The scattering parameter of the finite-range potential (1 − √r)/√r in four dimensions, ℓ = 0, bounded by its Born series

In the continuum in four dimensions, H = −∇² + g v(r) (ħ = 1, mass ½), with v(r) = (1 − √r)/√r for r < 1 and v = 0 beyond. At zero energy and ℓ = 0 the radial function R approaches 1 − a/r². How tightly do N Born terms confine a at g = 30 and g = −13, and what changes with ℓ = 1?

Bounds are rounded outwards (lower ones down, upper ones up), as is the limit on the eigenvalues x, but coefficients in formulas go to the nearest. Percentages, except shares of μ, come from the printed numbers.

Expand R = Σ(−g)ⁿfₙ from the free solution f₀ = 1. Later orders are bounded and solve −fₙ₊₁″ − 3fₙ₊₁′/r = v fₙ with fₙ₊₁′(1) = −2fₙ₊₁(1). Then a = m₀g − m₁g² + m₂g³ − …, with mₙ = fₙ₊₁(1).

v f₀ = 1/√r − 1
f₁ = 1/12 − 4r^(3/2)/21 + r²/8
m₀ = 1/56 ≈ 0.01785714
v f₁ = 1/(12√r) − 1/12 − 4r/21 + 53r^(3/2)/168 − r²/8
f₂ = 131/28224 − r^(3/2)/63 + r²/96 + 4r³/315 − 53r^(7/2)/3234 + r⁴/192
m₁ = 13/18480 ≈ 0.0007034632
m₂ = 69907/2260177920, m₃ ≈ 1.395527×10⁻⁶, m₄ ≈ 6.341040×10⁻⁸, m₅ ≈ 2.887150×10⁻⁹

These are moments of a positive measure μ on the eigenvalues x of the Birman–Schwinger kernel K = √v (−∇²)⁻¹ √v, and a = ∫ g dμ/(1 + gx). Here Tr K = 1/12 ≈ 0.083333 and Tr K² = 11/4704 ≈ 0.0023384, which exceeds each x², so 0 < x < 1/20. For g > −20, Jensen's inequality for dμ shows that (g/56)/(1 + 13g/330) is below a for repulsion and above it for attraction. For x dμ it gives a ≤ g/56 − (13g²/18480)/(1 + 69907g/1589952). For (1 − 20x)dμ, whose mean is (m₁ − 20m₂)/(m₀ − 20m₁) = 47953/2140320, it gives a ≥ (4459g/649693)/(1 + 47953g/2140320) + 0.0109939g/(1 + g/20). With m₀m₂ − m₁² ≈ 5.7459×10⁻⁸, m₀m₃ − m₁m₂ ≈ 3.1621×10⁻⁹ and m₁m₃ − m₂² ≈ 2.5045×10⁻¹¹, the two-point Gauss rule sharpens the first formula to (g/56 + 0.000279265g²)/(1 + 0.0550328g + 0.000435885g²). Decimals are shown rounded, while these formulas, the Born sums and the bounds use unrounded ones. The tables use such rules for N moments, fixing nodes at the ends of the range as needed (Radau, Lobatto), and gaps are relative to a as found by direct integration.

At g = 30 the series diverges, its radius being below m₀/m₁ ≈ 25.38:
N | Born sum | lower | upper | gap
1 | 0.5357 | 0.214 | 0.536 | 124%
2 | −0.09740 | 0.245 | 0.283 | 15%
3 | 0.7377 | 0.2550 | 0.2628 | 3.0%
4 | −0.3927 | 0.25861 | 0.2603 | 0.65%
5 | 1.148 | 0.25871 | 0.258850 | 0.054%
6 | −0.9565 | 0.2588210 | 0.258837 | 0.0062%
Direct integration (uncertified) gives 0.2588221, so the upper bound has 87% of the slack at N = 4.

At g = −13 the sector has no bound state, since 13 < 20:
N | Born sum | lower | upper | gap
1 | −0.2321 | −0.664 | −0.232 | 84%
2 | −0.3510 | −0.572 | −0.475 | 19%
3 | −0.4190 | −0.535 | −0.5096 | 4.9%
4 | −0.4588 | −0.5223 | −0.51626 | 1.2%
5 | −0.4824 | −0.51701 | −0.516547 | 0.090%
6 | −0.4963 | −0.516600 | −0.51656694 | 0.0064%
Direct integration (uncertified) gives −0.51656743, so the four-term sum misses by 11% and the Gauss rule by 0.060%.

With ℓ = 1, R approaches r − a/r³, R/r = Σ(−g)ⁿfₙ, f₀ = 1 and −fₙ₊₁″ − 5fₙ₊₁′/r = v fₙ with fₙ₊₁′(1) = −4fₙ₊₁(1):
v f₀ = 1/√r − 1
f₁ = 1/24 − 4r^(3/2)/33 + r²/12
m₀ = 1/264 ≈ 0.003787879
v f₁ = 1/(24√r) − 1/24 − 4r/33 + 9r^(3/2)/44 − r²/12
f₂ = 23/22176 − r^(3/2)/198 + r²/288 + 4r³/693 − 3r^(7/2)/385 + r⁴/384
m₁ = 19/443520 ≈ 0.00004283911
m₂ = 1711/2836487808, m₃ ≈ 9.131386×10⁻⁹
Now Tr K = 1/24 ≈ 0.041667 and Tr K² = 5/14784 ≈ 0.00033820, so 0 < x < 1/54. For g > −54, 0.00236286g/(1 + 16177g/2323662) + 0.00142502g/(1 + g/54) ≤ a ≤ g/264 − (19g²/443520)/(1 + 8555g/607563). At g = 30 that is 0.08612 ≤ a ≤ 0.08654, around the integrated 0.0863189, a gap of 0.49% instead of 3.0%. The Gauss rule (g/264 + 0.0000308427g²)/(1 + 0.0194520g + 0.0000607453g²) gives a ≥ 0.0863094. Numerically, the largest x is 1/62.90 instead of 1/21.94, and its share of μ 58% instead of 82%.